The mixture A₃B₂C in a one-dimensional trap, with contact forces

Three bosons A of mass 6, two bosons B of mass 3 and one particle C of mass 1 move in ℝ, each with p²/2m + ½mx² (ħ = ω = 1). A pair at distance r has V = −δ(r) for AA, V = −2δ(r) for AB, V = −2δ(r) for AC, V = −0.5δ(r) for BB and V = δ(r) for BC. E is the ground-state energy.

Bounds, including those on the pairs' levels, are rounded outwards (lower ones down, upper ones up). The gap and percentages come from the printed numbers.

The total mass is 18 + 6 + 1 = 25. Post's identity makes H − 1/2 a sum of pair terms ½wp² + ½kr² + V, with k = mm′/25 and w = (m + m′)²/(25mm′). For gδ(r) the lowest level is η√(wk), where 2Γ(¾ − η/2)/Γ(¼ − η/2) = −γ and γ = g/(w³k)^¼.
pair | number | k | w | √(wk) | γ | η | level ≥
AA | 3 | 36/25 | 4/25 | 0.4800 | −3.60844 | −6.4914 | −3.1159
AB | 6 | 18/25 | 9/50 | 0.3600 | −7.85674 | −30.8601 | −11.1097
AC | 3 | 6/25 | 49/150 | 0.2800 | −6.613 | −21.8602 | −6.1209
BB | 1 | 9/25 | 4/25 | 0.2400 | −2.55155 | −3.2182 | −0.7724
BC | 2 | 3/25 | 16/75 | 0.1600 | 5.413 | 1.3099 | 0.2095
So E ≥ 0.5 − 3 × 3.1159 − 6 × 11.1097 − 3 × 6.1209 − 0.7724 + 2 × 0.2095 = −94.2220.

The internal kinetic energy of A₃ and B₂ can be reshared, since any normalized mix of pᵢ − P/N, pⱼ − P′/N′ and two species' relative momentum is conjugate to r, with P and P′ their total momenta. A share s from N bosons of total mass M gives like pairs w = 4s/M, and n unlike pairs √w = Σ√(s(N − 1)²/Mn) + √((M + M′)²/25MM′n). A gives 0.467 (was 18/25) to AA, 0.466 (was 6/25) to AB and 0.067 (was 1/25) to AC; B gives 0.9 (was 18/25) to AB, 0.099 (was 6/25) to BB and 0.001 (was 1/25) to BC (0.11 s to optimize).
pair | w, rounded down | √(wk) | γ | η | level ≥
AA | 0.467 × 2/9 ≥ 0.10377 | 0.38656 | −4.9929304 | −12.45468 | −4.8145
AB | [√(0.466 × 1/27) + √(0.9 × 1/36) + √(8/225)]² ≥ 0.22853 | 0.40564 | −6.568852 | −21.56912 | −8.7493
AC | [√(0.067 × 2/27) + √(361/1350)]² ≥ 0.34523 | 0.287846 | −6.34447644 | −20.119987 | −5.7915
BB | 0.099 × 2/3 ≥ 0.066000 | 0.15414 | −4.9572 | −12.27677 | −1.8924
BC | [√(0.001 × 1/12) + √(49/300)]² ≥ 0.17079 | 0.1432 | 6.395 | 1.3363 | 0.1913
Now E ≥ 0.5 − 3 × 4.8145 − 6 × 8.7493 − 3 × 5.7915 − 1.8924 + 2 × 0.1913 = −85.3236.

From above take exp(−½Σar²), with a = 45 for AA, 38 for AB, 5.4 for AC, 12 for BB and 0.61 for BC. A pair has ⟨r²⟩ = (1/2)R and ⟨δ⟩ = 1/√(πR), where R is its resistance in a network of conductances a. Modes within A have stiffness 3 × 45 + 2 × 38 + 1 × 5.4 = 216.4 and within B have stiffness 3 × 38 + 2 × 12 + 1 × 0.61 = 138.61. Energies are rounded up.
pair | R | (1/4)a(1/m + 1/m′) | (1/4)kR | ⟨V⟩ | all such pairs
AA | 2/216.4 ≈ 0.0092421 | 3.7500 | 0.0034 | −5.8686 | −6.3456
AB | (2/3)/216.4 + (1/2)/138.61 + 1/229.135 ≈ 0.0110522 | 4.7500 | 0.0020 | −10.7332 | −35.8872
AC | (2/3)/216.4 + 1/17.4135 ≈ 0.060507 | 1.5750 | 0.0037 | −4.5872 | −9.0255
BB | 2/138.61 ≈ 0.014429 | 2.0000 | 0.0013 | −2.3484 | −0.3471
BC | (1/2)/138.61 + 1/16.345 ≈ 0.06479 | 0.2034 | 0.0020 | 2.2166 | 4.8440
With the centre of mass, E ≤ −46.2614.

So −85.3236 ≤ E ≤ −46.2614. The gap 39.0622 is 38% of the trial state's Σ|⟨V⟩| = 103, and resharing closed 19% of Post's. Gaussians of the unrounded widths overshoot the reshared levels by totals of 5.2688 for AA, 19.1246 for AB, 7.9032 for AC, 0.6888 for BB and 5.3727 for BC, leaving 0.7041 for the trial state's extra kinetic energy and rounding. Attraction wins, as E is below the free 3. Without the trap this state has internal energy −46.800 or less, so some of the atoms bind by themselves.

Changing only AB gives:
V for AB | A's share to AB | Post | reshared | upper
2δ(r) | 0.003 | −24.617 | −20.236 | −4.490
−δ(r) | 0.201 | −44.196 | −42.513 | −20.530
−4δ(r) | 0.7 | −294.229 | −229.458 | −135.760